Ground state of 23 particles with the Yukawa repulsion exp(−r)/r on a sphere under gravity

23 identical classical particles lie on the sphere ρ² + z² = 1, each with the energy U = (1 + z) (ρ is the distance from the z axis). Each of the 253 pairs adds v = exp(−r)/r, with r the straight-line distance. Enclose the lowest energy E₀ over all configurations.

Bounds are rounded outwards (lower ones down, upper ones up). Gaps come from the printed bounds, and shares of the gap are rounded so that they add up.

The tangent in r² at r = 1.45 gives v ≥ 0.35994 − 0.094256r² (rounded outwards). All points lie in a ball of squared radius 1, so Σ_pairs r² ≤ 529, while U ≥ 0, and E₀ ≥ 41.2.

The best of 600 numerical descents (point group C3), with its particles grouped by place on the meridian, and with distances and energies from the unrounded positions:
particles | ρ | z | azimuths φ (°) | nearest r | ΣU | Σv within
1 | 0 | 1 | – | 0.825 | 2.000 | 0
3 | 0.751 | 0.66 | 98 218 338 | 0.763 | 4.979 | 0.627
3 | 0.847 | 0.532 | 41 161 281 | 0.775 | 4.597 | 0.472
9 | 0.97 to 1 | −0.24 to 0.02 | 0 39 79 120 159 199 240 279 319 | 0.698 | 7.966 | 9.922
6 | 0.63 to 0.73 | −0.77 to −0.68 | 60 118 180 238 300 358 | 0.668 | 1.637 | 6.460
1 | 0 | −1 | – | 0.672 | 0 | 0
Pairs between rows add 47.736. The total, verified and rounded up, gives E₀ ≤ 86.396.

Let K(x, x′) = Σ_m K_m(s, s′) cos m(φ − φ′), s being the place on the meridian. If each K_m is a positive semidefinite form in a few functions of s, then Σ_ij K, with i = j included, is a sum of squares. Subtracting it and sharing the one-body terms among the pairs gives E₀ ≥ 253 min [v − 2K(x, x′) + W(x) + W(x′)] with W = [U − K(x, x)]/22. With functions adapted to the trial configuration above, a semidefinite program picks K at sampled positions, and the minimum is then bounded rigorously on small cells that cover all positions. Its dual, the relaxed optimum, is a pair distribution that no configuration need have. The table gives its (uncertified) particle count and mean z in zones cut midway between the rows above. Gaps are relative to 23a|v′(a)| = 27.9, with a = 0.697 the median nearest distance.
functions for m = 0, 1, … | relaxed optimum | lower bound | gap | seconds
5 3 1 | 0.08 at 0.99, 1.31 at 0.66, 7.51 at 0.54, 0.77 at −0.19, 13.26 at −0.61, 0.07 at −0.99 | 72.5 | 50% | 5.3
6 4 3 2 1 | 0.55 at 0.99, 2.87 at 0.78, 3.16 at 0.36, 9.18 at −0.1, 6.52 at −0.72, 0.72 at −0.99 | 82.89 | 13% | 7.4
9 6 5 4 3 3 1 | 0.34 at 0.97, 3.33 at 0.79, 2.72 at 0.43, 9.59 at −0.1, 6.03 at −0.71, 0.99 at −0.97 | 85.831 | 2.0% | 5.8
12 9 8 7 6 5 4 4 2 1 1 | 0.91 at 0.95, 2.81 at 0.74, 3.24 at 0.45, 9.24 at −0.12, 5.99 at −0.72, 0.81 at −0.98 | 86.157 | 0.86% | 9.4
13 12 11 10 9 8 7 6 5 4 3 1 1 | 0.73 at 0.96, 2.96 at 0.76, 3.37 at 0.44, 8.81 at −0.11, 6.22 at −0.71, 0.91 at −0.97 | 86.182 | 0.77% | 13

Of the best kernel's gap of 0.214 (with shares from unrounded values), 35% is the trial's Σ_ij K, led by m = 3 (24%), m = 0 (6%) and m = 6 (4%). Passing from sampled positions to whole cells loses 19%, and the rest is pairs above the minimum.

The number n of particles with z > cos(π/8) ≈ 0.924 is 1 in the trial and 0.66 in the best kernel's relaxed optimum. Adding up the table's zones by their means would give 0.73, but the cut runs through a zone. Once n is fixed, pairs with two, one or no particles there can have separate minima. For n = 1 a new kernel gives 22 × 0.340735 + 231 × 0.34064 ≥ 86.184. One more kernel is made for n = 0 and one for n = 2 to 23 together (46 s in all), and each n takes the best bound from any kernel, the earlier ones included:
n | E, at least
0 | 86.183
1 | 86.184
2 | 86.200
3 | 86.303
4 to 23 | 86.407
Bounds above 86.396 rule out all but n = 0 to 3 for a ground state. In all, 86.183 ≤ E₀ ≤ 86.396, a gap of 0.76% against the tangent's 162%.